Raising a lower bound one operator at a time: two C–C π bonds and one empty orbital of the pentadienyl cation with its C3–C4–C5–H11 dihedral at 80°

The pentadienyl cation (C₅H₇⁺, SMILES C=C[CH+]C=C, with its heavy atoms numbered from the left), turned about its C4–C5 bond so that the dihedral C3–C4–C5–H11 is 80° (from 0°). Bond lengths in Å: C1–C2 1.36; C3–C4 1.40. We keep 4 electrons in 5 atom-centred combinations of RHF/6-31G orbitals, and freeze the other 32. They are 1 = p(C1), 2 = p(C2), 3 = p(C3), 4 = p(C4), 5 = p(C5).

Let a_p and b_p remove an up and a down electron from orbital p, and E_pq = a_p†a_q + b_p†b_q. Then H = Σ h_pq E_pq + ½ Σ (pq|rs) (E_pq E_rs − δ_qr E_ps) is defined by these rounded integrals, with h_pq = h_qp and (pq|rs) = (qp|rs) = (rs|pq). Any others are set to zero. That can drop small repulsion integrals, apart from their mean field, which we add to h. With that and the rounding, this H is only a model of the active space. Energies are in millihartree.
h11 = −1110, h22 = −1323, h33 = −1364, h44 = −1289, h55 = −1012, h12 = −133, h13 = 6, h14 = 2, h15 = 2, h23 = −127, h24 = 4, h25 = 4, h34 = −127, h35 = −1, h45 = −40
(11|11) = 610, (11|22) = 327, (11|33) = 204, (11|44) = 139, (11|55) = 111, (22|22) = 628, (22|33) = 319, (22|44) = 201, (22|55) = 143, (33|33) = 627, (33|44) = 322, (33|55) = 220, (44|44) = 606, (44|55) = 330, (55|55) = 601
(12|12) = 5, (23|23) = 4, (34|34) = 5, (45|45) = 3
(11|12) = −12, (11|13) = 2, (11|14) = 5, (11|23) = −2, (11|34) = −3, (22|12) = −13, (22|13) = 2, (22|23) = −6, (22|24) = 4, (22|25) = 2, (22|34) = −5, (33|12) = −4, (33|23) = −7, (33|24) = 2, (33|34) = −13, (33|35) = −2, (44|12) = −2, (44|13) = −2, (44|14) = 5, (44|23) = −3, (44|24) = 3, (44|34) = −11, (44|35) = −2, (44|45) = −7, (55|13) = −2, (55|15) = 2, (55|23) = −3, (55|25) = 2, (55|34) = −3, (55|45) = −8

E₀ is the lowest energy of this finite-basis H for N↑ = 2 up and N↓ = 2 down electrons. Write u_p = a_p†a_p and d_p = b_p†b_p for the occupations. ⟨H⟩ is linear in the moments, the expectation values of normal-ordered products, which make up the reduced density matrices (RDMs). As H is real, we can take the state to be real, so that a product and its adjoint have the same moment. We also average every state over exchanging up and down, so that ⟨d1⟩ = ⟨u1⟩ and so on. Minimizing ⟨H⟩ over all values of the moments that meet a chosen set of necessary conditions is a semidefinite program, and gives a lower bound (the variational 2-RDM method, or bootstrap).

The N-representability conditions that we impose are:
- Sum rules: ⟨(N↑ − 2)X⟩ = ⟨(N↓ − 2)X⟩ = 0, where X is 1, a_p†a_q or b_p†b_q.
- Box bounds: a product of occupations has a moment between 0 and 1, and any other moment is within ±0.5.
- ⟨A†A⟩ ≥ 0 for each single operator A that is a product of one or two creators or annihilators.
- The square O†O has ⟨O†O⟩ ≥ 0 for every real combination O of the operators in a chosen basis, so that their moment matrix ⟨A†B⟩ is positive semidefinite. It has a block for each way of changing N↑ and N↓, up to exchanging them: a†a (with b†b and 1), a†b, aa, ba, a†a†, a†b†, a and a†. Complete blocks give the P (pair), Q (hole pair) and G (particle–hole) conditions.

This H is small enough to diagonalize, so we do that first. To make a trial state, we take the main kets of the exact lowest state, and optimize and round their amplitudes. This trial state, which we don't normalize, gives an upper bound. In its kets, pq creates the singlet pair a_p†b_q† + a_q†b_p†, and pp creates a_p†b_p†.
ψ = 50|12 34⟩ + 48|12 44⟩ + 41|22 34⟩ + 40|22 44⟩ + 32|11 34⟩ + 27|12 33⟩ + 24|11 44⟩ − 23|14 33⟩ + 20|13 44⟩ + 19|23 44⟩ + 18|12 45⟩ + 18|22 33⟩ + 17|11 33⟩ + 17|22 45⟩ − 16|14 22⟩ − 16|24 33⟩ + 14|12 35⟩ − 13|14 23⟩ + 13|22 35⟩ − 10|15 33⟩ + 9|11 24⟩ + 9|23 45⟩ + 8|11 35⟩ + 8|11 45⟩ + 8|13 45⟩ − 8|25 33⟩ − 7|13 22⟩ + 5|11 23⟩ − 5|15 23⟩ + 5|33 44⟩ − 4|15 22⟩ − 4|25 34⟩ − 3|15 34⟩ + 3|33 45⟩ − 2|25 44⟩
Its energy is U ≈ −4019.235, and its correlation energy, counted from the determinant of its most occupied natural orbitals, is 52. The orbitals hold 0.87, 1.03, 0.85, 1.11 and 0.14 electrons. By the gap we mean U minus the lower bound, and by a gain or loss a rise or fall of the lower bound. We also solve with complete blocks beforehand, and use that bound and E₀ to judge our progress and decide when to stop.

We start with the operators that act on a single orbital:
Complete blocks: a, a†
Block a†a: 1, u1, u2, u3, u4, u5, d1, d2, d3, d4, d5
Block a†b: a1†b1, a2†b2, a3†b3, a4†b4, a5†b5
Block ba: b1a1, b2a2, b3a3, b4a4, b5a5
Block a†b†: a1†b1†, a2†b2†, a3†b3†, a4†b4†, a5†b5†
The bound is then −4465.

At each step we look for single operators or small groups that would rule out the current minimizer, and shortlist them, mainly by cheap estimates that use ψ. We try each candidate by solving again, and keep the one that raises the bound most per operator. Those that we show or work through are picked afterwards: the winner, and a sample that favours large gains and violations. Choices are made before rounding, and ties or very near ties are broken arbitrarily. Gains, losses and computed bounds follow from the rounded gaps, so a very small gain or loss shows as zero. Moments, matrix entries, weights and other diagnostics are each rounded from unrounded values, so they can disagree in the last digits, or show as zero when small. Numbers are computed in floating point unless they are called proved. Proved bounds are rounded outwards, and the windows between them come from the printed numbers, as do percentages. By the minimizer we mean the optimal moments, taken near their analytic centre if they aren't unique.

In tables, O combines the new operators, and perhaps some already in the basis, so that its square has a negative average at the minimizer.

Steps 1 to 16, showing only what we keep:
step | gap | add | O | ⟨O†O⟩ | in ψ | gain
1 | 446 | b2a1 | b1a1 − b2a1 | −1.0 | 0.07 | 45
2 | 401 | a1†b2† | a1†b2† + a2†b2† | −0.80 | 0.13 | 46
3 | 355 | b4a3 | b4a4 − 0.7 b4a3 | −0.49 | 0.046 | 33
4 | 322 | b4a5 | b4a5 − b5a5 | −1.0 | 0.04 | 32
5 | 290.2 | b4a1 | b4a1 + 0.8 b1a1 − 0.6 b2a1 | −1.3 | 0.24 | 27.3
6 | 262.9 | a3†a1 | a3†a1 − d5 + 0.7 d2 | −1.1 | 0.56 | 19.9
7 | 243.0 | a3†a2 | a3†a2 + 0.8 u1 − 0.7 d3 | −1.4 | 0.61 | 18.1
8 | 224.9 | a3†b4† | a3†b3† + 0.6 a3†b4† | −0.22 | 0.084 | 17.7
9 | 207.2 | a2†a1 | a2†a1 + 0.9 u5 + 0.9 d5 | −1.2 | 0.62 | 19.1
10 | 188.1 | a4†a2 | a4†a2 − 0.8 d5 + 0.5 u3 | −1.0 | 0.26 | 16.1
11 | 172.0 | a3†a5 | a3†a5 − 0.7 u4 + 0.5 u2 | −0.74 | 0.32 | 9.1
12 | 162.9 | a2†a3 | a2†a3 + 0.8 u3 − 0.8 u5 − 0.7 d4 − 0.5 u2 | −0.32 | 0.37 | 25.2
13 | 137.7 | a4†a3 | a4†a3 − 0.7 d2 − 0.6 u4 + 0.5 d1 | −0.46 | 0.39 | 10.5
14 | 127.2 | a2†a5 | a2†a5 + 0.9 d5 | −0.68 | 0.089 | 10.7
15 | 116.5 | b4†b3 | a4†a3 + b4†b3 − 0.6 u4 − 0.6 d4 | −0.87 | 0.31 | 7.7
16 | 108.8 | a5†b4† | a4†b4† + 0.5 a3†b4† + 0.4 a5†b4† | −0.083 | 0.025 | 8.2

The dual solution is a certificate: it writes ⟨H⟩ as the bound plus nonnegative terms, such as weighted squares. A term's slack is its value in ψ, so the slacks add up to the gap and show where the bound, or ψ, falls short. In a tight certificate, an operator's square can therefore have a large weight only if the operator nearly annihilates ψ. A certificate's split into squares isn't unique, so squares that we quote in different places can come from different splits. If a square averages to −v at the minimizer, forcing it up to zero should raise the bound by about kv²/2, where k is its stiffness. A new operator often gains more than that, since it allows other squares too. One extra solve gives the stiffness of every square: 1/k = gᵀ(∇²Φ)⁻¹g, where g is the gradient of that average with respect to the independent moments, and Φ = −μ Σ log det is the interior-point solver's barrier, summed over the blocks and scalar inequalities, at the central path's point with μ = gap/200.

Step 17. The gap is 100.6. We try 31 candidates, and show 10.
Terms with most slack, taking at most one from each block: the square of u2 + 0.59 d2 + 0.52 u1 − 1.4 + … with weight 353 has 25; the square of a2†b2 − 0.64 a1†b1 − 0.36 a3†b3 − 0.06 a5†b5 + … with weight 8.7 has 8.
The off-diagonal moments that lower the minimizer's energy most, relative to ψ, are ⟨a2†a3⟩ = 0.28 (0.20 in ψ; coefficient −508 in ⟨H⟩, counting every term with this moment), ⟨a4†a5⟩ = 0.24 (0.18 in ψ; coefficient −160 in ⟨H⟩), ⟨a1†b2†b1a2⟩ = −0.36 (0.29 in ψ; coefficient 10 in ⟨H⟩) and ⟨d5a1†a5⟩ = −0.5 (0.00 in ψ; coefficient 8 in ⟨H⟩).
add | lowest eigenvector of the enlarged matrix | eigenvalue −v | eigenvector's square in ψ | k | kv²/2 | gain
a1†a5 | 0.7 a1†a5 + 0.6 d5 + 0.3 a2†a5 − 0.2 d2 + … | −0.43 | 0.049 | 89 | 8.2 | 7.4
b2†b1 | 0.6 b2†b1 + 0.6 a2†a1 − 0.3 d2 + 0.2 a4†a2 + … | −0.41 | 0.14 | 63 | 5.3 | 7.4
b3†b1 | 0.7 a3†a1 + 0.6 b3†b1 + 0.2 a3†a5 − 0.1 a3†a2 + … | −0.25 | 0.11 | 17 | 0.5 | 1.2
b3†b2 | 0.6 a3†a2 + 0.6 b3†b2 − 0.2 d3 − 0.2 u3 + … | −0.31 | 0.14 | 30 | 1.4 | 3.2
a1†b2 | 0.6 a1†b1 − 0.6 a1†b2 − 0.5 a2†b2 − 0.06 a3†b3 + … | −0.21 | 0.15 | 190 | 4.2 | 4.7
b5a1 | 0.7 b5a5 + 0.7 b5a1 − 0.1 b4a1 − 0.05 b1a1 + … | −0.49 | 0.007 | 83 | 10 | 3.9
b1a2 | 0.6 b2a1 + 0.6 b1a2 − 0.4 b2a2 − 0.3 b1a1 + … | −0.28 | 0.13 | 290 | 11 | 6.4
b1a5 | 0.7 b5a5 + 0.7 b1a5 + 0.08 b4a5 − 0.05 b1a1 + … | −0.48 | 0.015 | 98 | 11 | 3.9
a1†b4†, a2†b4† | 0.5 a2†b4† + 0.5 a1†b4† + 0.4 a3†b4† + 0.4 a3†b3† + … | −0.22 | 0.046 | 80 | 1.9 | 5.9
a2†b1† | 0.6 a1†b2† + 0.6 a2†b1† + 0.5 a1†b1† + 0.4 a2†b2† + … | −0.33 | 0.095 | 350 | 19 | 7.5
We keep a2†b1†, which puts a pair into p(C1) and p(C2). To see why a1†b1† and a2†b1† go together, note that a1†b1†|22 34⟩ = −a2†b1†|12 34⟩. These kets have amplitudes 41 and 50 in ψ, so they cancel in a1†b1† + 0.82 a2†b1†. Its square averages to 0.051 in ψ, against 0.22 for a1†b1† alone. The new certificate has a2†b1† in the square of a1†b1† + 0.86 a2†b2† + 0.57 a1†b2† + 0.57 a2†b1† + …, with weight 24.

Step 18. The gap is 93.1. We try 29 candidates, and show 10.
(a) The minimizer has ⟨u5a1†a2⟩ = 0.12 (0.02 in ψ; coefficient 0 in ⟨H⟩), ⟨u1u5⟩ = 0 and ⟨u2u5⟩ = 0.09. For O = a5a1 − 0.7 a5a2,
⟨O†O⟩ = ⟨u1u5⟩ + 0.49⟨u2u5⟩ − 1.4⟨u5a1†a2⟩ = 0.000 + 0.044 − 0.168 = −0.124, against 0.003 in ψ.
Adding a5a1 and a5a2 would give the enlarged matrix the lowest eigenvalue −0.080, whose eigenvector's square has stiffness 1700, which suggests a gain of 5.4. They gain 5.3.
(b) The minimizer has ⟨a1†b3†b4a2⟩ = 0 (0.16 in ψ; coefficient 0 in ⟨H⟩). For A = a2†a1, B = u2, C = b3†b4 and D = d2,
⟨A†A⟩ = ⟨u1⟩ − ⟨u1u2⟩ = 0.385
⟨A†B⟩ = ⟨a1†a2⟩ = 0.375, ⟨B†B⟩ = ⟨u2⟩ = 0.464
⟨A†C⟩ = ⟨a1†b3†b4a2⟩ = 0, ⟨B†C⟩ = ⟨d2a3†a4⟩ = 0.188, ⟨C†C⟩ = ⟨u4⟩ − ⟨u3u4⟩ = 0.425
⟨A†D⟩ = ⟨d2a1†a2⟩ = 0.169, ⟨B†D⟩ = ⟨u2d2⟩ = 0.107, ⟨C†D⟩ = ⟨u2a3†a4⟩ = 0.200, ⟨D†D⟩ = ⟨u2⟩ = 0.46
So O = A − 0.9B + 0.6C − 0.4D has ⟨O†O⟩ = −0.045, against 0.18 in ψ.
Adding b3†b4 would give eigenvalue −0.17 and stiffness 29, so we expect 0.4. It gains 35.1.
Gains from other candidates: a1†a2 → 15.7; a1†a5, a5†a1 and b5†b1 → 9.4; b3†b1 → 2.7; b3a1 → 7.0; b5a1 → 4.0; b1a2 → 1.6; b1a5 → 4.0; a4†b5† → 4.1.
We keep b3†b4, which moves an electron from p(C4) to p(C3). The operator b3†b4 − 1.2 d3 takes an electron from the antibonding combination of p(C4) and p(C3), φ4 − 1.2φ3 (where φ_p is orbital p), which holds only 0.09 down electrons. So its square averages to only 0.18 in ψ, against 0.50 for b3†b4 alone. The new certificate has b3†b4 in the square of d3 + 0.67 d2 − 0.56 b3†b4 − 1.17 + …, with weight 313.

Step 19. The gap is 58.0. We try 29 candidates, and show 9.
Slack in each block or other part of the certificate, leaving out any that rounds to zero: box bounds 5, single operators 1, a†a 34, a†b 5, ba 6, a†b† 4, a 2, a† 1.
Terms with most slack: the square of u2 + 0.97 u3 + 0.78 d3 − 1.18 + … with weight 120 has 12; 8.0(0.5 + ⟨d5a1†a5⟩) has 4.0; the square of a2†b2 − 0.76 a3†b3 + 0.26 a1†b1 − 0.25 a5†b5 + … with weight 6.2 has 3.5.
(a) The minimizer has ⟨d5a1†a5⟩ = −0.5 (0.00 in ψ; coefficient 8 in ⟨H⟩), ⟨u1d5⟩ = 0.03 and ⟨u5d5⟩ = 0.00. For O = b5a1 + b5a5,
⟨O†O⟩ = ⟨u1d5⟩ + ⟨u5d5⟩ + 2⟨d5a1†a5⟩ = 0.03 + 0.00 − 1.00 = −0.97, against 0.03 in ψ.
Adding b5a1 would give eigenvalue −0.50 and stiffness 51, so we expect 6.4. It gains 4.0.
(b) For O = b1a5 + b5a5,
⟨O†O⟩ = ⟨u1d5⟩ + ⟨u5d5⟩ + 2⟨d5a1†a5⟩ = 0.03 + 0.00 − 1.00 = −0.97, against 0.03 in ψ.
Adding b1a5 would give eigenvalue −0.49 and stiffness 61, so we expect 7.3. It gains 4.0.
(c) The minimizer has ⟨a1†a3†a4a2⟩ = 0 (0.20 in ψ; coefficient 0 in ⟨H⟩) and ⟨d5a1†a2⟩ = 0.17 (0.03 in ψ; coefficient 0 in ⟨H⟩). For A = u1, B = a1†a2, C = d5 and D = a4†a3,
⟨A†A⟩ = ⟨u1⟩ = 0.43
⟨A†B⟩ = ⟨a1†a2⟩ = 0.393, ⟨B†B⟩ = ⟨u2⟩ − ⟨u1u2⟩ = 0.44
⟨A†C⟩ = ⟨u1d5⟩ = 0.031, ⟨B†C⟩ = ⟨d5a1†a2⟩ = 0.167, ⟨C†C⟩ = ⟨u5⟩ = 0.16
⟨A†D⟩ = ⟨u1a3†a4⟩ = 0.19, ⟨B†D⟩ = ⟨a1†a3†a4a2⟩ = 0, ⟨C†D⟩ = ⟨d5a3†a4⟩ = 0.07, ⟨D†D⟩ = ⟨u3⟩ − ⟨u3u4⟩ = 0.36
So O = A − B + 0.8C − 0.6D has ⟨O†O⟩ = −0.20, against 0.28 in ψ.
Adding a1†a2 would give eigenvalue −0.17 and stiffness 17, so we expect 0.2. It gains 17.2.
Gains from other candidates: a1†a5 → 6.8; b1†b5 → 3.2; a1†b5 → 2.8; a4†b5 → 1.8; a5a1 and a5a2 → 5.2; b3a1 → 1.8.
We keep a1†a2, which moves an electron from p(C2) to p(C1). The operator a1†a2 − 1.1 u1 takes an electron from the antibonding combination of p(C2) and p(C1), φ2 − 1.1φ1, which holds only 0.06 up electrons. So its square averages to only 0.11 in ψ, against 0.50 for a1†a2 alone. The new certificate has a1†a2 in the square of a2†a1 + 0.91 u1 − 0.9 u2 − 0.65 a1†a2 + 0.15 + …, with weight 148, and its cross terms with a1†a2 supply −207 of the coefficient −532 of ⟨a1†a2⟩ in ⟨H⟩.

Step 20. The gap is 40.8. We try 30 candidates, and show 12.
Terms with most slack: the square of u2 + 0.72 u1 + 0.65 d2 − 1 + … with weight 363 has 9; 8.0(0.5 + ⟨d5a1†a5⟩) has 4.0.
(a) The minimizer has ⟨d5a1†a5⟩ = −0.5 (0.00 in ψ; coefficient 8 in ⟨H⟩), ⟨u1⟩ = 0.41, ⟨u5⟩ = 0.16 and ⟨u1u5⟩ = 0.03. For O = d5 + 0.8 a5†a1,
⟨O†O⟩ = ⟨u5⟩ + 0.64[⟨u1⟩ − ⟨u1u5⟩] + 1.6⟨d5a1†a5⟩ = 0.16 + 0.24 − 0.80 = −0.40, against 0.33 in ψ.
Adding a5†a1 would give eigenvalue −0.35 and stiffness 66, so we expect 4.0. It gains 3.4.
(b) The minimizer has ⟨u1d5⟩ = 0.08 and ⟨u5d5⟩ = 0.00. For O = b5a5 + 0.9 b5a1,
⟨O†O⟩ = ⟨u5d5⟩ + 0.81⟨u1d5⟩ + 1.8⟨d5a1†a5⟩ = 0.00 + 0.06 − 0.90 = −0.84, against 0.024 in ψ.
Adding b5a1 would give eigenvalue −0.49 and stiffness 30, so we expect 3.6. It gains 3.9.
(c) The minimizer has ⟨a4†a5⟩ = 0.28 (0.18 in ψ; coefficient −160 in ⟨H⟩) and ⟨a4†b5†b4a5⟩ = −0.24 (0.04 in ψ; coefficient 6 in ⟨H⟩). For A = a4†b4†, B = a4†b5†, C = a5†b4† and D = a5†b5†,
⟨A†A⟩ = 1 − 2⟨u4⟩ + ⟨u4d4⟩ = 0.13
⟨A†B⟩ = −⟨a4†a5⟩ + ⟨d4a4†a5⟩ = −0.15, ⟨B†B⟩ = 1 − ⟨u4⟩ − ⟨u5⟩ + ⟨u4d5⟩ = 0.41
⟨A†C⟩ = −⟨a4†a5⟩ + ⟨d4a4†a5⟩ = −0.15, ⟨B†C⟩ = ⟨a4†b5†b4a5⟩ = −0.24, ⟨C†C⟩ = 1 − ⟨u4⟩ − ⟨u5⟩ + ⟨u4d5⟩ = 0.41
⟨A†D⟩ = ⟨a4†b4†b5a5⟩ = 0.01, ⟨B†D⟩ = −⟨a4†a5⟩ + ⟨d5a4†a5⟩ = −0.27, ⟨C†D⟩ = −⟨a4†a5⟩ + ⟨d5a4†a5⟩ = −0.27, ⟨D†D⟩ = 1 − 2⟨u5⟩ + ⟨u5d5⟩ = 0.67
So O = A + B + C + 0.6D has ⟨O†O⟩ = −0.52, against 0.55 in ψ.
Adding a4†b5† would give eigenvalue −0.19 and stiffness 220, so we expect 4.0. It gains 3.3.
Gains from other candidates: a1†a5 → 3.4; b2†b3 → 3.9; b3†b2 → 2.7; b3†b5 → 0.4; b4†b2 → 0.8; a1†b5 → 3.0; a5†b1 → 0.9; a5†b4 → 1.9; b1a5 → 3.9.
We keep b5a1, which takes a pair from p(C1) and p(C5).

Step 21. The gap is 36.9. We try 30 candidates, and show 6.
Off the diagonal, the energy is lowered most by ⟨a4†a5⟩ = 0.28 (0.18 in ψ; coefficient −160 in ⟨H⟩), ⟨a2†a3⟩ = 0.225 (0.198 in ψ; coefficient −508 in ⟨H⟩) and ⟨a2†b3†b2a3⟩ = −0.35 (0.07 in ψ; coefficient 8 in ⟨H⟩).
add | eigenvector | −v | in ψ | k | kv²/2 | gain
a1†a5 | 0.6 a1†a5 + 0.4 a2†a3 − 0.3 u2 + 0.3 d3 + … | −0.050 | 0.039 | 6.0 | <0.1 | 0.1
b2†b3 | 0.6 b2†b3 + 0.6 a2†a3 − 0.2 d2 − 0.2 u2 + … | −0.25 | 0.12 | 12 | 0.4 | 3.9
a3†b2 | 0.6 a3†b3 − 0.6 a2†b2 − 0.5 a3†b2 − 0.1 a4†b4 + … | −0.10 | 0.30 | 70 | 0.4 | 0.9
b5a4 | 0.6 b5a4 + 0.6 b4a5 − 0.3 b4a4 − 0.1 b3a3 + … | −0.24 | 0.007 | 54 | 1.6 | 2.0
a1†b4†, a1†b5† | 0.5 a1†b1† − 0.4 a1†b5† − 0.4 a3†b4† − 0.4 a1†b4† + … | −0.14 | 0.086 | 18 | 0.2 | 0.4
a4†b5† | 0.5 a4†b4† + 0.5 a4†b5† + 0.5 a5†b4† + 0.3 a5†b5† + … | −0.19 | 0.12 | 220 | 4.0 | 3.3
We keep b2†b3, which moves an electron from p(C3) to p(C2).

Step 22. The gap is 33.0. We try 31 candidates, and show 7.
add | eigenvector | −v | in ψ | k | kv²/2 | gain
a4†a5, b4†b5 | 0.6 a4†a5 + 0.6 b4†b5 + 0.2 a2†a1 − 0.2 u4 + … | −0.42 | 0.025 | 2.6 | 0.2 | 4.5
b4†b5 | 0.7 b4†b5 + 0.3 a2†a1 − 0.3 d4 + 0.2 a4†a3 + … | −0.19 | 0.028 | 2.3 | <0.1 | 1.8
a5†b4 | 0.7 a5†b5 − 0.5 a4†b4 − 0.5 a5†b4 − 0.03 a3†b3 + … | −0.15 | 0.080 | 370 | 4.2 | 1.9
a2a1, a3a1 | 0.9 a2a1 − 0.4 a3a1 | −0.020 | 0.0030 | 4500 | 0.9 | 0.7
a2a1, a3a2 | 0.9 a2a1 − 0.4 a3a2 | −0.012 | 0.0057 | 3400 | 0.2 | 0.2
b5a4 | 0.7 b5a4 + 0.6 b4a5 − 0.3 b4a4 + 0.2 b5a1 + … | −0.25 | 0.009 | 35 | 1.1 | 2.1
a4†b5† | 0.5 a4†b4† + 0.5 a4†b5† + 0.5 a5†b4† + 0.3 a5†b5† + … | −0.19 | 0.13 | 230 | 4.2 | 3.4
We keep a4†b5†, which puts a pair into p(C4) and p(C5).

Step 23. The gap is 29.58. We try 31 candidates, and show 9.
Slack by part: a†a 19.8, a†b 0.3, ba 4.2, a†b† 2.3, a 1.8, a† 1.2.
add | eigenvector | −v | in ψ | k | kv²/2 | gain
a4†a5 | 0.7 a4†a5 − 0.3 u4 + 0.2 a2†a1 − 0.2 d3 + … | −0.18 | 0.026 | 2.3 | 0.04 | 2.02
b3†b5 | 0.7 b3†b5 + 0.6 a3†a5 − 0.2 b3†b4 + 0.2 u5 + … | −0.17 | 0.014 | 7.4 | 0.11 | 0.28
a4†b5 | 0.6 a4†b5 − 0.6 a4†b4 − 0.6 a5†b5 − 0.06 a3†b3 + … | −0.058 | 0.042 | 400 | 0.67 | 0.57
a2a1, a3a1 | 0.9 a2a1 − 0.4 a3a1 | −0.020 | 0.0031 | 4800 | 1.0 | 0.65
b2a3 | 0.7 b3a3 − 0.5 b2a3 + 0.3 b2a2 − 0.3 b4a3 + … | −0.078 | 0.012 | 25 | 0.08 | 2.08
b5a3 | 0.6 b5a3 − 0.6 b4a3 − 0.4 b5a1 + 0.2 b4a4 + … | −0.11 | 0.007 | 4.1 | 0.02 | 0.07
b5a4 | 0.7 b5a4 − 0.7 b4a5 + 0.1 b2a1 − 0.1 b4a1 + … | −0.16 | 0.004 | 25 | 0.32 | 1.03
a1†b5† | 0.5 a3†b4† + 0.4 a1†b5† + 0.4 a4†b4† − 0.4 a1†b1† + … | −0.11 | 0.078 | 12 | 0.07 | 0.05
a3†b2† | 0.5 a3†b2† + 0.4 a2†b2† + 0.4 a3†b4† + 0.4 a3†b3† + … | −0.10 | 0.011 | 150 | 0.75 | 1.17
We keep b2a3, which takes a pair from p(C2) and p(C3).

Step 24. The gap is 27.50. We try 31 candidates, and show 9.
Terms with most slack: the square of u2 + 0.86 u1 + 0.67 d2 − 1 + … with weight 288 has 8; the square of b4a4 − 0.68 b4a5 − 0.6 b5a5 − 0.56 b4a3 + … with weight 61 has 2.1; the square of a5 − 0.73 a4 + 0.31 a3 − 0.05 a2 + … with weight 52 has 2.0.
(a) The minimizer has ⟨a3†b5†b3a5⟩ = −0.17 (0.02 in ψ; coefficient 0 in ⟨H⟩), ⟨u5⟩ = 0.15 and ⟨u3u5⟩ = 0.06. For O = a3†a5 + b3†b5,
⟨O†O⟩ = 2[⟨u5⟩ − ⟨u3u5⟩] + 2⟨a3†b5†b3a5⟩ = 0.180 − 0.340 = −0.160, against 0.14 in ψ.
Adding b3†b5 would give eigenvalue −0.18 and stiffness 7.3, so we expect 0.12. It gains 0.49.
(b) The minimizer has ⟨u2a1†a3⟩ = −0.065 (−0.046 in ψ; coefficient 8 in ⟨H⟩), ⟨u1u2⟩ = 0.008 (0.017 in ψ) and ⟨u2u3⟩ = 0.131 (0.164 in ψ). For O = a2a1 − 0.4 a3a2,
⟨O†O⟩ = ⟨u1u2⟩ + 0.16⟨u2u3⟩ + 0.8⟨u2a1†a3⟩ = 0.008 + 0.021 − 0.052 = −0.023, against 0.0067 in ψ.
Adding a2a1 and a3a2 would give eigenvalue −0.020 and stiffness 4400, so we expect 0.88. They gain 0.69.
(c) The minimizer has ⟨a1†b2†b1a2⟩ = 0.342 (0.29 in ψ; coefficient 10 in ⟨H⟩), ⟨d1a1†a2⟩ = 0.133 (0.164 in ψ; coefficient −48 in ⟨H⟩), ⟨u2⟩ = 0.478 (0.52 in ψ), ⟨u1⟩ = 0.41, ⟨u1d1⟩ = 0.06 and ⟨a1†a2⟩ = 0.388. For O = a1†a2 − b1†b2 − 0.7 u1 + 0.7 d1,
⟨O†O⟩ = 2[⟨u2⟩ − ⟨u1u2⟩] + 0.98⟨u1⟩ − 2⟨a1†b2†b1a2⟩ − 2.8⟨a1†a2⟩ + 2.8⟨d1a1†a2⟩ − 0.98⟨u1d1⟩ = 0.940 + 0.402 − 0.684 − 1.086 + 0.372 − 0.059 = −0.115, against 0.054 in ψ.
Adding b1†b2 would give eigenvalue −0.10 and stiffness 25, so we expect 0.13. It gains 2.08.
Gains from other candidates: a1†a3 → 0.60; a4†a5 → 1.95; b5†b4 → 0.10; a1†b4 and a3†b5 → 0.30; a4†b5 → 0.71; b5a3 and b3a5 → 1.63.
We keep b1†b2, which moves an electron from p(C2) to p(C1). The operator b1†b2 − 1.1 d1 takes an electron from the antibonding combination of p(C2) and p(C1), φ2 − 1.1φ1, which holds only 0.06 down electrons. So its square averages to only 0.11 in ψ, against 0.50 for b1†b2 alone. The new certificate has b1†b2 in the square of u2 − 0.77 d3 + 0.73 u1 − 0.55 d1 + 0.47 b1†b2 + …, with weight 35.

Step 25. The gap is 25.42. We try 31 candidates, and show 7.
(a) The minimizer has ⟨a1†a5⟩ = −0.15 (−0.08 in ψ; coefficient 8 in ⟨H⟩) and ⟨a1†a4⟩ = −0.20 (−0.14 in ψ; coefficient 8 in ⟨H⟩). For A = a1†b1†, B = a1†b2†, C = a1†b4† and D = a1†b5†,
⟨A†A⟩ = 1 − 2⟨u1⟩ + ⟨u1d1⟩ = 0.247
⟨A†B⟩ = −⟨a1†a2⟩ + ⟨d1a1†a2⟩ = −0.251, ⟨B†B⟩ = 1 − ⟨u1⟩ − ⟨u2⟩ + ⟨u1d2⟩ = 0.38
⟨A†C⟩ = −⟨a1†a4⟩ + ⟨d1a1†a4⟩ = 0.153, ⟨B†C⟩ = −⟨a2†a4⟩ + ⟨d1a2†a4⟩ = −0.05, ⟨C†C⟩ = 1 − ⟨u1⟩ − ⟨u4⟩ + ⟨u1d4⟩ = 0.32
⟨A†D⟩ = −⟨a1†a5⟩ + ⟨d1a1†a5⟩ = 0.145, ⟨B†D⟩ = −⟨a2†a5⟩ + ⟨d1a2†a5⟩ = 0.06, ⟨C†D⟩ = −⟨a4†a5⟩ + ⟨d1a4†a5⟩ = −0.20, ⟨D†D⟩ = 1 − ⟨u1⟩ − ⟨u5⟩ + ⟨u1d5⟩ = 0.51
So O = A + 0.6B − 0.6C − 0.5D has ⟨O†O⟩ = −0.12, against 0.067 in ψ.
Adding a1†b4† and a1†b5† would give eigenvalue −0.16 and stiffness 7.2, so we expect 0.09. They gain 0.52, and separately they gain 0.10 and 0.07.
(b) The minimizer has ⟨a4†b5†b4a5⟩ = 0.224 (0.04 in ψ; coefficient 6 in ⟨H⟩), ⟨a4†a5⟩ = 0.271 (0.18 in ψ; coefficient −160 in ⟨H⟩), ⟨u4⟩ = 0.53, ⟨u5⟩ = 0.148, ⟨u4d4⟩ = 0.19, ⟨u4d5⟩ = 0.09, ⟨u5d5⟩ = 0.00, ⟨d4a4†a5⟩ = 0.126 and ⟨d5a4†a5⟩ = 0.007. For O = a4†b5 − 0.9 a4†b4 − 0.9 a5†b5,
⟨O†O⟩ = [⟨u5⟩ − ⟨u4d5⟩] + 0.81[⟨u4⟩ − ⟨u4d4⟩] + 0.81[⟨u5⟩ − ⟨u5d5⟩] − 1.8[⟨a4†a5⟩ − ⟨d4a4†a5⟩] + 1.8⟨d5a4†a5⟩ − 1.62⟨a4†b5†b4a5⟩ = 0.058 + 0.275 + 0.120 − 0.261 + 0.013 − 0.363 = −0.158, against 0.13 in ψ.
Adding a4†b5 would give eigenvalue −0.064 and stiffness 300, so we expect 0.61. It gains 0.87.
Gains from other candidates: a4†a5 → 1.61; b3†b5 → 0.51; b4†b2 → 0.79; b5a4 → 0.78; a3†b2† → 0.66.
We keep a4†a5, which moves an electron from p(C5) to p(C4). The operator a4†a5 − 0.3 u4 takes an electron from the combination of orbitals φ5 − 0.3φ4, which holds only 0.009 up electrons. So its square averages to only 0.0086 in ψ, against 0.067 for a4†a5 alone. The new certificate has a4†a5 in the square of a4†a5 − 0.77 u4 + 0.33 a4†a3 + 0.26 + …, with weight 79, and its cross terms with a4†a5 supply −80 of the coefficient −160 of ⟨a4†a5⟩ in ⟨H⟩.

Step 26. The gap is 23.81. We try 32 candidates, and show 6.
Off the diagonal, the energy is lowered most by ⟨a2†a3⟩ = 0.229 (0.198 in ψ; coefficient −508 in ⟨H⟩), ⟨a4†a5⟩ = 0.26 (0.18 in ψ; coefficient −160 in ⟨H⟩), ⟨d4a4†a5⟩ = 0.122 (0.094 in ψ; coefficient −28 in ⟨H⟩) and ⟨d2a2†a4⟩ = −0.05 (0.00 in ψ; coefficient 16 in ⟨H⟩).
add | eigenvector | −v | in ψ | k | kv²/2 | gain
a3†a4 | 0.6 a3†a4 + 0.5 a3†a1 − 0.4 b3†b4 − 0.3 a3†a5 + … | −0.11 | 0.026 | 6.3 | 0.04 | 1.76
b2†b4 | 0.5 b2†b4 − 0.4 b2†b3 + 0.3 u2 − 0.3 u5 + … | −0.060 | 0.031 | 13 | 0.02 | 1.10
b3†b5 | 0.7 b3†b5 + 0.5 a3†a5 + 0.2 a4†a5 − 0.2 b3†b4 + … | −0.14 | 0.012 | 3.7 | 0.04 | 1.45
b4†b1, b5†b1, b5†b3 | 0.5 b4†b1 + 0.3 d5 + 0.3 b5†b1 + 0.3 u4 + … | −0.19 | 0.066 | 2.7 | 0.05 | 3.78
a4a2, a4a3 | 0.9 a4a3 − 0.4 a4a2 | −0.012 | 0.0026 | 4900 | 0.35 | 0.36
a3†b2† | 0.6 a3†b3† + 0.5 a3†b4† + 0.4 a3†b2† − 0.3 a2†b1† + … | −0.044 | 0.010 | 590 | 0.57 | 0.56
We keep a3†a4, which moves an electron from p(C4) to p(C3). The operator a3†a4 − 1.2 u3 takes an electron from the antibonding combination of p(C4) and p(C3), φ4 − 1.2φ3, which holds only 0.09 up electrons. So its square averages to only 0.18 in ψ, against 0.50 for a3†a4 alone. The new certificate has a3†a4 in the square of u3 + 0.87 u2 − 0.76 a3†a4 − 1.17 + …, with weight 137.

Step 27. The gap is 22.05. We try 31 candidates, and show 8.
add | eigenvector | −v | in ψ | k | kv²/2 | gain
a1†a3 | 0.6 a1†a3 + 0.3 a2†a3 − 0.3 a4†a3 + 0.3 d4 + … | −0.12 | 0.022 | 4.6 | 0.03 | 1.80
a2†a4 | 0.6 a2†a4 − 0.4 a2†a3 − 0.3 a2†a5 − 0.3 d5 + … | −0.084 | 0.026 | 16 | 0.06 | 1.92
a4†a1 | 0.7 a4†a1 + 0.3 a4†a5 + 0.3 a3†a1 − 0.2 a4†a2 + … | −0.13 | 0.036 | 5.3 | 0.04 | 1.22
b4†b1 | 0.6 b4†b1 + 0.3 d4 + 0.3 a2†a5 + 0.3 d3 + … | −0.14 | 0.061 | 3.9 | 0.04 | 0.63
a3a2, a4a3 | 0.8 a4a3 − 0.6 a3a2 | −0.014 | 0.0082 | 7800 | 0.76 | 0.51
b3a2 | 0.5 b3a2 − 0.5 b4a3 − 0.4 b2a2 + 0.4 b4a5 + … | −0.019 | 0.021 | 900 | 0.16 | 0.37
b5a4 | 0.7 b5a4 − 0.5 b4a5 + 0.3 b5a1 + 0.3 b2a1 + … | −0.11 | 0.004 | 4.1 | 0.02 | 0.37
a3†b2† | 0.5 a3†b3† + 0.5 a3†b4† + 0.4 a3†b2† + 0.4 a4†b4† + … | −0.043 | 0.012 | 750 | 0.69 | 0.73
We keep a2†a4, which moves an electron from p(C4) to p(C2). Note that a2†a4|12 44⟩ = a2†a3|12 34⟩. These kets have amplitudes 48 and 50 in ψ, so they cancel in a2†a4 − 0.96 a2†a3. Its square averages to 0.14 in ψ, against 0.26 for a2†a4 alone. The new certificate has a2†a4 in the square of a2†a4 − 0.88 u3 − 0.82 a2†a3 + 0.78 a3†a4 + …, with weight 22.

Step 28. The gap is 20.13. We try 32 candidates, and show 9.
Terms with most slack: the square of u1 + 0.88 u2 + 0.54 a3†a2 − 0.97 + … with weight 297 has 5; the square of b3a3 − 0.84 b4a3 + 0.78 b4a4 − 0.71 b5a5 + … with weight 72 has 1.3.
(a) The minimizer has ⟨a1†a5⟩ = −0.16 (−0.08 in ψ; coefficient 8 in ⟨H⟩). For A = a4†a5, B = a4†a1 and C = a4†a3,
⟨A†A⟩ = ⟨u5⟩ − ⟨u4u5⟩ = 0.122
⟨A†B⟩ = ⟨a1†a5⟩ − ⟨u4a1†a5⟩ = −0.150, ⟨B†B⟩ = ⟨u1⟩ − ⟨u1u4⟩ = 0.24
⟨A†C⟩ = ⟨a3†a5⟩ − ⟨u4a3†a5⟩ = 0.157, ⟨B†C⟩ = ⟨a1†a3⟩ − ⟨u4a1†a3⟩ = −0.026, ⟨C†C⟩ = ⟨u3⟩ − ⟨u3u4⟩ = 0.37
So O = A + 0.5B − 0.4C has ⟨O†O⟩ = −0.024, against 0.030 in ψ.
Adding a4†a1 would give eigenvalue −0.12 and stiffness 4.1, so we expect 0.03. It gains 1.23.
(b) The minimizer has ⟨u3a1†a4⟩ = −0.16 (−0.09 in ψ; coefficient 0 in ⟨H⟩) and ⟨a1†b5†b4a3⟩ = −0.04 (0.01 in ψ; coefficient 0 in ⟨H⟩). For A = b1†b3, B = b4†b3, C = a4†a5 and D = b2†b3,
⟨A†A⟩ = ⟨u3⟩ − ⟨u1u3⟩ = 0.224
⟨A†B⟩ = −⟨u3a1†a4⟩ = 0.156, ⟨B†B⟩ = ⟨u3⟩ − ⟨u3u4⟩ = 0.372
⟨A†C⟩ = ⟨a1†b5†b4a3⟩ = −0.036, ⟨B†C⟩ = ⟨a3†b4†b5a4⟩ = 0.115, ⟨C†C⟩ = ⟨u5⟩ − ⟨u4u5⟩ = 0.122
⟨A†D⟩ = −⟨u3a1†a2⟩ = −0.157, ⟨B†D⟩ = −⟨u3a2†a4⟩ = 0.094, ⟨C†D⟩ = ⟨a2†b5†b4a3⟩ = 0.036, ⟨D†D⟩ = ⟨u3⟩ − ⟨u2u3⟩ = 0.30
So O = A − 0.8B + 0.7C + 0.6D has ⟨O†O⟩ = −0.047, against 0.11 in ψ.
Adding b1†b3 would give eigenvalue −0.093 and stiffness 10, so we expect 0.04. It gains 1.24.
Gains from other candidates: a1†a3 → 1.00; a5†a2 → 1.03; b4†b1 → 0.43; b4†b2 → 0.99; b5†b1 → 0.17; a3a2 and a4a3 → 0.64; b3a2 → 0.58.
We keep b1†b3, which moves an electron from p(C3) to p(C1). Note that b1†b3|22 34⟩ = −b2†b3|12 34⟩. These kets have amplitudes 41 and 50 in ψ, so they cancel in b1†b3 + 0.82 b2†b3. Its square averages to 0.14 in ψ, against 0.23 for b1†b3 alone. The new certificate has b1†b3 in the square of u2 − 0.92 u3 − 0.88 u4 − 0.82 b1†b3 − 0.76 b2†b3 + …, with weight 11, and its cross terms with b1†b3 supply −13 of the coefficient −16 of ⟨u3a1†a2⟩ in ⟨H⟩.

Step 29. The gap is 18.89. We try 32 candidates, and show 6.
Slack by part: a†a 14.5, ba 3.3, a†b† 0.9, a 0.2.
add | eigenvector | −v | in ψ | k | kv²/2 | gain
a4†a1 | 0.6 a4†a1 + 0.4 a4†a5 − 0.3 b4†b3 − 0.3 a4†a2 + … | −0.090 | 0.023 | 2.9 | 0.01 | 0.79
a5†a2 | 0.6 a4†a2 + 0.3 a5†a2 + 0.3 u3 + 0.3 b4†b3 + … | −0.028 | 0.035 | 36 | 0.01 | 0.78
b2†b1 | 0.6 b2†b1 + 0.5 a4†a5 − 0.3 a2†a1 + 0.3 a3†a5 + … | −0.10 | 0.013 | 1.5 | 0.01 | 0.45
b5†b3 | 0.4 b1†b3 − 0.4 b5†b3 − 0.4 b4†b3 − 0.3 a1†a2 + … | −0.068 | 0.036 | 6.5 | 0.02 | 1.61
a3a2, a4a3 | 0.8 a4a3 − 0.5 a3a2 | −0.0081 | 0.0075 | 15000 | 0.49 | 0.47
b3a2 | 0.5 b2a2 + 0.5 b3a3 − 0.4 b1a1 − 0.4 b3a2 + … | −0.017 | 0.0059 | 2900 | 0.42 | 0.87
We keep b5†b3, which moves an electron from p(C3) to p(C5).

Step 30. The gap is 17.28. We try 31 candidates, and show 6.
Off the diagonal, the energy is lowered most by ⟨a2†a3⟩ = 0.224 (0.198 in ψ; coefficient −508 in ⟨H⟩), ⟨a4†a5⟩ = 0.23 (0.18 in ψ; coefficient −160 in ⟨H⟩) and ⟨a2†a5⟩ = −0.08 (−0.04 in ψ; coefficient 16 in ⟨H⟩).
add | eigenvector | −v | in ψ | k | kv²/2 | gain
b3†b2 | 0.4 a4†a5 + 0.4 b3†b2 − 0.4 d3 − 0.3 a3†a5 + … | −0.044 | 0.020 | 6.6 | 0.01 | 1.33
b3†b5 | 0.7 b3†b5 + 0.6 a3†a5 + 0.2 a4†a5 − 0.2 b3†b4 + … | −0.12 | 0.008 | 3.9 | 0.03 | 0.73
a5†b4 | 0.8 a5†b5 − 0.5 a5†b4 − 0.4 a3†b3 − 0.08 a4†b4 + … | −0.031 | 0.033 | 31 | 0.01 | 0.01
a2a1, a3a2 | 0.9 a2a1 − 0.4 a3a2 | −0.0090 | 0.0058 | 18000 | 0.73 | 0.71
b3a2 | 0.5 b3a3 + 0.5 b2a2 − 0.4 b3a2 − 0.4 b1a1 + … | −0.019 | 0.0052 | 3000 | 0.54 | 1.14
a3†b2† | 0.6 a2†b2† + 0.4 a3†b3† + 0.4 a1†b2† + 0.3 a3†b2† + … | −0.011 | 0.0071 | 3700 | 0.22 | 0.27
We keep b3†b2, which moves an electron from p(C2) to p(C3).

Step 31. The gap is 15.95. We try 31 candidates, and show 10.
(a) The minimizer has ⟨a3†b5†b3a5⟩ = −0.06 (0.02 in ψ; coefficient 0 in ⟨H⟩), ⟨a3†b5†b4a4⟩ = 0.094 (0.073 in ψ; coefficient 0 in ⟨H⟩), ⟨u3d5⟩ = 0.06 and ⟨u4d4⟩ = 0.20. For O = b5a3 + b3a5 − 0.7 b4a4,
⟨O†O⟩ = 2⟨u3d5⟩ + 0.49⟨u4d4⟩ + 2⟨a3†b5†b3a5⟩ − 2.8⟨a3†b5†b4a4⟩ = 0.120 + 0.098 − 0.120 − 0.263 = −0.165, against 0.006 in ψ.
Adding b5a3 and b3a5 would give eigenvalue −0.088 and stiffness 5.7, so we expect 0.02. They gain 0.64, and separately they gain 0.28 and 0.20.
(b) The minimizer has ⟨a4†a5⟩ = 0.23 (0.18 in ψ; coefficient −160 in ⟨H⟩) and ⟨a1†b4†b5a2⟩ = 0 (0.08 in ψ; coefficient 0 in ⟨H⟩). For A = d5, B = u1, C = a1†a2 and D = b5†b4,
⟨A†A⟩ = ⟨u5⟩ = 0.120
⟨A†B⟩ = ⟨u1d5⟩ = 0.056, ⟨B†B⟩ = ⟨u1⟩ = 0.418
⟨A†C⟩ = ⟨d5a1†a2⟩ = 0.066, ⟨B†C⟩ = ⟨a1†a2⟩ = 0.390, ⟨C†C⟩ = ⟨u2⟩ − ⟨u1u2⟩ = 0.482
⟨A†D⟩ = ⟨a4†a5⟩ = 0.227, ⟨B†D⟩ = ⟨d1a4†a5⟩ = 0.120, ⟨C†D⟩ = ⟨a1†b4†b5a2⟩ = 0, ⟨D†D⟩ = ⟨u4⟩ − ⟨u4u5⟩ = 0.526
So O = A + 0.5B − 0.5C − 0.5D has ⟨O†O⟩ = −0.016, against 0.051 in ψ.
Adding b5†b4 would give eigenvalue −0.065 and stiffness 3.0, so we expect 0.01. It gains 0.72.
Gains from other candidates: b1†b5 → 0.02; b2†b1 → 0.54; b3†b5 → 0.42; b4†b5 → 0.06; a1†b4 and a3†b2 → 0.11; a2a1 and a3a2 → 0.26; b3a2 → 0.66; a3†b2† → 0.51.
We keep b5†b4, which moves an electron from p(C4) to p(C5).

Step 32. The gap is 15.23. We try 31 candidates.
As a check, we then solve for each operator not yet in block a†a, with these gains: a1†a3 → 0.16; a1†a4 → 0.04; a1†a5 → 0.07; a4†a1 → 0.74; a5†a1 → 0.43; a5†a2 → 0.35; a5†a3 → 0.05; a5†a4 → 0.08; b1†b4 → 0.12; b1†b5 → 0.04; b2†b1 → 0.44; b2†b4 → 0.11; b2†b5 → 0.04; b3†b1 → 0.28; b3†b5 → 0.36; b4†b1 → 0.17; b4†b2 → 0.40; b4†b5 → 0.34; b5†b1 → 0.30; b5†b2 → 0.55.
And for each not yet in block a†b†: a1†b3† → 0.06; a1†b4† → 0.02; a1†b5† → 0.00; a2†b3† → 0.35; a2†b4† → 0.10; a2†b5† → 0.00; a3†b1† → 0.06; a3†b2† → 0.45; a3†b5† → 0.00; a4†b1† → 0.01; a4†b2† → 0.00; a4†b3† → 0.06; a5†b1† → 0.00; a5†b2† → 0.00; a5†b3† → 0.00.
The best of these is also the best of our candidates. We keep a4†a1, which moves an electron from p(C1) to p(C4).

With 32 operators added, the bound is −4033.73 and the gap is 14.49. We stop here to keep the program small.

To judge what completing one block would gain, we can add up kv²/2 over the negative eigenvectors that it would have at the last minimizer:
block | lowest eigenvalue | Σ kv²/2 | gain
a†a | −0.13 | 0.03 | 3.44
a†b | −0.13 | 0.02 | 3.41
aa | −0.025 | 0.05 | 1.69
ba | −0.12 | 0.01 | 2.75
a†a† | −0.0075 | <0.01 | 0.12
a†b† | −0.13 | 0.01 | 0.91
Completing every block, which gives all of P, Q and G, would leave a gap of 5.17. Adding the T1 and T2 conditions as well, ⟨O†O + OO†⟩ ≥ 0 for every cubic O, would leave 1.844.

To see which of the first 18 choices still matter, we take each out of the final basis in turn:
operators | gain when added | loss if removed now
b2a1 | 45 | 5.84
a1†b2† | 46 | 0.47
b4a3 | 33 | 3.58
b4a5 | 32 | 0.70
b4a1 | 27.3 | 2.67
a3†a1 | 19.9 | 1.63
a3†a2 | 18.1 | 0.60
a3†b4† | 17.7 | 0.05
a2†a1 | 19.1 | 8.11
a4†a2 | 16.1 | 1.06
a3†a5 | 9.1 | 1.46
a2†a3 | 25.2 | 0.40
a4†a3 | 10.5 | 1.41
a2†a5 | 10.7 | 8.04
b4†b3 | 7.7 | 2.30
a5†b4† | 8.2 | 1.34
a2†b1† | 7.5 | 0.46
b3†b4 | 35.1 | 1.09

A cheaper search takes the candidate with the highest score per operator at each step, without trying the others. Let −v be the lowest eigenvalue that the candidate's block would have at the minimizer, and s the average in ψ of that eigenvector's square. From the same start, each score picks up to 13 operators, and stops sooner if it finds no candidate that fits. These are its picks, and the gap after each:
By the violation v: a2†a1 → 403; a2†a3 → 383; b4†b2 → 366; a3†a5 → 355; a3†a1 → 335; b4†b3 → 311; a2†a5 → 303; b4†b5 → 273.1; a4†a1 → 258.4; a2†b1 → 226.2; b5a1 → 222.2; a4†b3 → 202.3; a2†b3 → 175.6.
By the relative violation v/(v + s): b2a1 → 401; b5a4 → 372; b3a4 → 333; b1a5 → 329; b3a5 → 321; b5a3 → 320; b5a2 → 308; b2a3 → 290.9; b2a4 → 282.0; b1a4 → 258.8; a1†b2† → 214.5; b1a3 → 204.6; b4a5 → 204.2.
By their product v²/(v + s): a2†a1 → 403; a2†a3 → 383; a3†a5 → 372; a1†a3 → 351; b4†b2 → 334; b2†b5 → 326; b4†b3 → 304; b4†b5 → 274.1; a2†b1 → 241.7; b4a1 → 223.2; b5a1 → 219.1; b2†b3 → 210.7; a4†b3 → 191.4.
The search above left 127.2 after 13 operators.

The sum-of-squares certificate for the conditions that we chose, rounded to rational numbers and verified in exact arithmetic, proves E₀ ≥ −4033.73. These are some of its main squares:
weight | operator | slack
294 | d1 + 0.76 d2 + 0.47 u1 − 0.74 + … | 2.8
289 | u2 + 0.45 u3 + 0.43 d2 − 0.86 + … | 1.7
241 | d3 + 0.35 b4†b3 − 0.35 b3†b4 − 0.59 + … | 2.0
226 | b1a1 − 0.55 b2a1 + 0.07 b4a1 + 0.07 b2a2 + … | 0.6
153 | b2a2 − 0.65 b2a1 − 0.31 b2a3 + 0.09 b3a3 + … | 0.7
72 | u1 − 0.56 a1†a2 + 0.52 a2†a1 − 0.48 u4 + … | 0.7

With the trial state, we have proved −4033.73 ≤ E₀ ≤ −4019.23, a window of 14.50, or 28% of ψ's correlation energy. Our earlier diagonalization gave E₀ ≈ −4021.07, so the lower bound is off by 12.66 and the upper by 1.84.